The Hartree–Fock weight in GaH₂, from energy moments

GaH₂ lies in the yz plane, with z pointing from Ga along the bisector of its two equal bonds. It has Ga–H = 1.60 Å and ∠HGaH = 120°. Ĥ is the Coulomb Hamiltonian of 5 electrons (28 more are frozen) in 6 orbitals: 8a₁² 4b₂² 9a₁¹ of Hartree–Fock (ROHF) in cc-pVDZ, and the 3 virtual combinations closest to the STO-3G space. Its rounded integrals define a finite-basis problem, not the continuum one. Energies are in mEh, with totals counted from E(ROHF) = −1924.325 Eh. The spin-averaged Fock levels are 8a₁ −563 (57% on Ga), 4b₂ −424 (60% on H), 9a₁ −122 (90% on Ga), 4b₁ 130 (100% on Ga), 10a₁ 396 (54% on Ga) and 5b₂ 489 (61% on Ga). Percentages are uncertified weights of orbitals on sets of like atoms and, below, of vectors in excitations i → a of the ROHF determinant (only the largest are listed).

ψ is the lowest of 59 ²A₁ states (in C₂v), with energy E₀. Bound w = |⟨Φ|ψ⟩|², for the ROHF determinant Φ, from its Lanczos coefficients a_k (diagonal) and b_k, which encode its energy moments, and a sharp floor under the second level. Bounds are rounded outwards. Widths are taken from the printed bounds; other table entries, intermediate steps and diagnostics use unrounded values.

As exceptions, (V/D)², the share of the variance and the share of the slack come from the printed numbers.

The second ²A₁ level (63% 8a₁ → 9a₁), rounded down, is β = 263. A verified Cholesky factorization of Ĥ − β plus a rank-one term proves that only ψ lies below it (this step needs the whole matrix, and is not timed below). So w is Φ's whole weight below 263. These are the heaviest excitations in ψ, each with the norm V and mean energy D of its part of ĤΦ, and the first-order weight (V/D)² (all uncertified):
excitation | coupling V | energy D | (V/D)² | weight in ψ
8a₁ 4b₂ → 10a₁ 5b₂ | 78 | 1459 | 0.0029 | 0.0052
4b₂² → 10a₁² | 71 | 1082 | 0.0043 | 0.0044
8a₁ 9a₁ → 4b₁² | 28 | 567 | 0.0024 | 0.0029
8a₁ 4b₂ → 9a₁ 5b₂ | 47 | 1150 | 0.0017 | 0.0026
4b₂² → 9a₁ 10a₁ | 30 | 756 | 0.0016 | 0.0026

Their V² make up 49% of the variance, b₁² = 175.05². With a₁ = 0, Cantelli's inequality gives w ≥ 263²/(263² + 175.05²) ≈ 0.692. Next, a₂ = 1083.55, so the Ritz values are 541.775 ∓ √(541.775² + 175.05²) = −27.58 and 1111.13. As E₀ is below the first, averaging (Ĥ − 1111.13)² in Φ gives w ≤ (175.05² + 1111.13²)/1138.71² ≈ 0.976 (Gauss). For the other side, the pivots of the Lanczos matrix minus β start from d₁ = −263, with d₂ = 1083.55 − 263 + 175.05²/263 = 937.1. Closing the chain with a* = β + b₂²/d₂ = 263 + 317.67²/937.1 = 370.7 makes β an eigenvalue, with the levels −35.2, 263 and 1226.5 (Gauss–Radau) and the lowest eigenvector (1, −0.2012, 0.1574). No spectrum with these moments has less weight below β (Chebyshev–Markov–Stieltjes), so w ≥ 1/(1 + 0.2012² + 0.1574²) ≈ 0.938.

Repeating this for 8 steps (0.3 ms to find a_k and b_k), the lowest levels also enclose E₀ (Lehmann, Ritz). The last column uses the uncertified w = 0.96788:
k | a_k | b_k | d_k | a* | E₀ ≥ | E₀ ≤ | w ≥ | w ≤ | width/(1 − w)
1 | 0 | 175 | −263 | 146 | −116.6 | 0 | 0.692 | 1 | 9.6
2 | 1084 | 318 | 937 | 371 | −35.3 | −27.5 | 0.938 | 0.976 | 1.2
3 | 1440 | 647 | 1069 | 655 | −30.8 | −29.3 | 0.9626 | 0.9715 | 0.28
4 | 1435 | 604 | 781 | 730 | −30.13 | −29.80 | 0.9668 | 0.9695 | 0.084
5 | 1319 | 593 | 589 | 861 | −30.030 | −29.943 | 0.96769 | 0.96858 | 0.028
6 | 1286 | 573 | 426 | 1036 | −30.015 | −29.992 | 0.96784 | 0.96813 | 0.0090
7 | 1344 | 545 | 309 | 1225 | −30.0126 | −30.0078 | 0.967872 | 0.967942 | 0.0022
8 | 1434 | 396 | 210 | 1012 | −30.0123 | −30.0116 | 0.9678762 | 0.9678858 | 0.00030

At k = 3, 59% of the slack is in the lower bound, whose spectrum puts 0.013 at 263. The true second level has 0.0031, and the heaviest excited levels have 0.0031 at 264 (63% 8a₁ → 9a₁), 0.0045 at 986 (39% 4b₂ 9a₁ → 10a₁ 5b₂) and 0.0033 at 1140 (24% 8a₁ 4b₂ → 10a₁ 5b₂), uncertified. Lowering β to 116 or 29 would leave w ≥ 0.943 or 0.843. Knowing E₀ = −30.01 would give Eckart's w ≥ 263/293.01 ≈ 0.897, and Gordon's w ≤ 1/(1 + (30.01/175.05)²) ≈ 0.972, and then [0.9636, 0.9691] at k = 2, [0.9671, 0.9683] at k = 3 and [0.96775, 0.96801] at k = 4.

Varying Ga–H, with new orbitals each time:
Ga–H | b₁ | a₂ | b₂ | β | w ≥ (Cantelli) | w at k = 2 | w later | heaviest excitation
1.40 Å | 173 | 1299 | 338 | 329 | 0.782 | [0.962, 0.984] | [0.9775, 0.9791] at k = 4 | 0.36% 8a₁ 4b₂ → 10a₁ 5b₂
1.60 Å | 175 | 1084 | 318 | 263 | 0.692 | [0.938, 0.976] | [0.9668, 0.9695] at k = 4 | 0.52% 8a₁ 4b₂ → 10a₁ 5b₂
1.90 Å | 180 | 820 | 305 | 164 | 0.454 | [0.852, 0.958] | [0.9368, 0.9405] at k = 5 | 0.79% 8a₁ 4b₂ → 10a₁ 5b₂
2.20 Å | 187 | 634 | 297 | 93 | 0.198 | [0.681, 0.931] | [0.8891, 0.8928] at k = 6 | 1.7% 8a₁ → 10a₁
2.60 Å | 193 | 535 | 271 | 47 | 0.056 | [0.522, 0.906] | [0.8469, 0.8499] at k = 6 | 5.9% 4b₂ → 5b₂

So w falls at each step from 1.40 Å to 2.60 Å.